Density-matrix conditions for a seven-site cluster with 10 bonds in the Hubbard model

The seven sites have one orbital each, and the 10 bonds are 1–2–…–7, 1–4, 2–4, 2–5 and 5–7. The Hamiltonian is H = −t Σ hᵢⱼ + U Σ nᵢ↑nᵢ↓, where hᵢⱼ = Σσ (c†ᵢσ cⱼσ + h.c.) hops along a bond. Here t = 1 and U = 2, so energies are in units of t.

We bound E₀, the lowest energy of this finite lattice model with eight electrons and any spin, by minimizing ⟨H⟩ under conditions that every two-electron density matrix obeys. The dual solutions are verified in interval arithmetic.

Bounds are rounded outwards (lower ones down, upper ones up). Gaps, gains and their percentages come from the printed numbers.

The one-electron levels are −3.161, −1.692, 0, 0.692, 1 (twice) and 2.161, so eight free electrons close a shell below a gap of 0.308. The best determinant found, which breaks spin symmetry with |n↑ − n↓| up to 0.57, gives E₀ ≤ −3.695 and a Lanczos vector of spin 0 over 1225 determinants gives E₀ ≤ −4.016, a correlation energy of 0.321.

Averaged over spin rotations and the eight permutations of the sites that preserve H, the one- and two-electron density matrices have 191 distinct entries, which fix ⟨H⟩ and are tied by ⟨Σnᵢ⟩ = 8 and ⟨c†c(Σnᵢ − 8)⟩ = 0. Condition D asks for ⟨A†A⟩ ≥ 0 for every combination A of products cc, which gives blocks of 28 singlet and 21 triplet pairs. Alone, it lets all 28 electron pairs take the ground state of two electrons with the one-body terms divided by 7. That energy is at least −0.7758 for a singlet and −0.6933 for a triplet, so E₀ ≥ 28×(−0.7758) = −21.7224. This puts 7.20 electrons in one orbital.

Q does the same for c†c†, and G for c†c less a constant, with 49 charge and 49 spin operators. T1 and T2 ask for ⟨A†A + AA†⟩ ≥ 0 with A made of ccc or of c†cc, in which three-electron terms cancel; T2 has 343 spin-½ and 147 spin-3/2 operators. Symmetry splits the blocks further.

conditions | largest block | seconds | E₀ ≥ | gap/correlation energy
DQ | 13 | 0.09 | −4.631 | 192%
DG | 19 | 0.1 | −4.451 | 136%
DQG | 19 | 0.2 | −4.211 | 61%
DQG + T1 | 32 | 0.3 | −4.153 | 43%
DQG + T2 terms within a bond | 28 | 0.2 | −4.211 | 61%
DQG + T2 terms on any two sites | 49 | 0.3 | −4.205 | 59%
DQG + T1 + T2 | 100 | 1.1 | −4.069 | 17%

The optima found violate the missing conditions by these lowest eigenvalues, for A with a unit vector of coefficients over distinct products of spin orbitals.

optimum | Q (singlet, triplet) | G (charge, spin) | T1 (spin ½, 3/2) | T2 (spin ½, 3/2)
D | −2.9, −2.9 | −4.9, −22 | −2.9, −2.9 | −22, −22
DQ | imposed | −0.13, −0.14 | −0.067, −0.036 | −0.22, −0.17
DG | −0.097, −0.018 | imposed | −0.10, −0.024 | −0.12, −0.037
DQG | imposed | imposed | −0.022, −0.011 | −0.041, −0.028
DQG + T1 | imposed | imposed | imposed | −0.013, −0.023

A most violated T2 operator at the DQG optimum has 1%, 50% and 49% of its weight on one, two and three sites. Of the 0.142 that T1 and T2 gain together, T1 alone brings 41% and T2 within bonds 0%. Taking one block out of DQG lowers its unrounded bound by 0.166 for Q's singlets, 0.137 for G's spin block, 0.118 for D's singlets, 0.039 for Q's triplets and 0.011 for G's charge block, and by under 0.001 for D's triplets. Some of the uncertified optimal moments compare with the symmetry-averaged trial state's as follows.

moment | DQ | DQG | all five | trial state
⟨n₁⟩ | 1.362 | 1.331 | 1.349 | 1.403
⟨n₂⟩ | 1.100 | 1.102 | 1.125 | 1.143
⟨n₅⟩ | 1.062 | 1.048 | 1.047 | 1.100
⟨n₆⟩ | 1.007 | 1.043 | 1.003 | 0.904
⟨n₁↑n₁↓⟩ | 0.371 | 0.359 | 0.383 | 0.440
⟨n₂↑n₂↓⟩ | 0.157 | 0.185 | 0.213 | 0.224
⟨n₅↑n₅↓⟩ | 0.136 | 0.158 | 0.171 | 0.189
⟨n₆↑n₆↓⟩ | 0.091 | 0.146 | 0.149 | 0.118
⟨h₁₂⟩ | 0.777 | 0.772 | 0.778 | 0.791
⟨h₂₄⟩ | 0.415 | 0.383 | 0.338 | 0.286
⟨h₂₅⟩ | 0.606 | 0.626 | 0.635 | 0.638
⟨h₅₆⟩ | 0.723 | 0.763 | 0.735 | 0.578
⟨h₆₇⟩ | 1.196 | 1.038 | 1.197 | 1.644
⟨S₁·S₂⟩ | −0.131 | −0.131 | −0.121 | −0.135
⟨S₂·S₄⟩ | 0.042 | 0.072 | 0.092 | 0.111
⟨S₂·S₅⟩ | −0.048 | −0.126 | −0.178 | −0.292
⟨S₅·S₆⟩ | −0.196 | −0.103 | −0.075 | −0.014
natural occupation 3 | 1.928 | 1.817 | 1.863 | 1.935
natural occupation 4 | 0.892 | 0.911 | 0.956 | 1.000
natural occupation 5 | 0.807 | 0.798 | 0.805 | 0.992
natural occupation 6 | 0.409 | 0.524 | 0.405 | 0.082

As U varies, the first three rungs give these lower bounds.

U | best determinant | trial spin | E₀ ≤ | DQ | DG | DQG | last gap/correlation energy
−4 | −19.819 | 0 | −20.465 | −65.344 | −20.828 | −20.619 | 24%
1 | −5.807 | 0 | −5.886 | −6.134 | −6.025 | −5.941 | 70%
2 | −3.695 | 0 | −4.016 | −4.631 | −4.451 | −4.211 | 61%
4 | −0.672 | 1 | −0.999 | −2.167 | −2.075 | −1.545 | 167%
8 | 4.459 | 1 | 3.853 | 2.173 | 1.580 | 2.992 | 142%
16 | 12.711 | 0 | 12.404 | 10.394 | 7.345 | 11.352 | 343%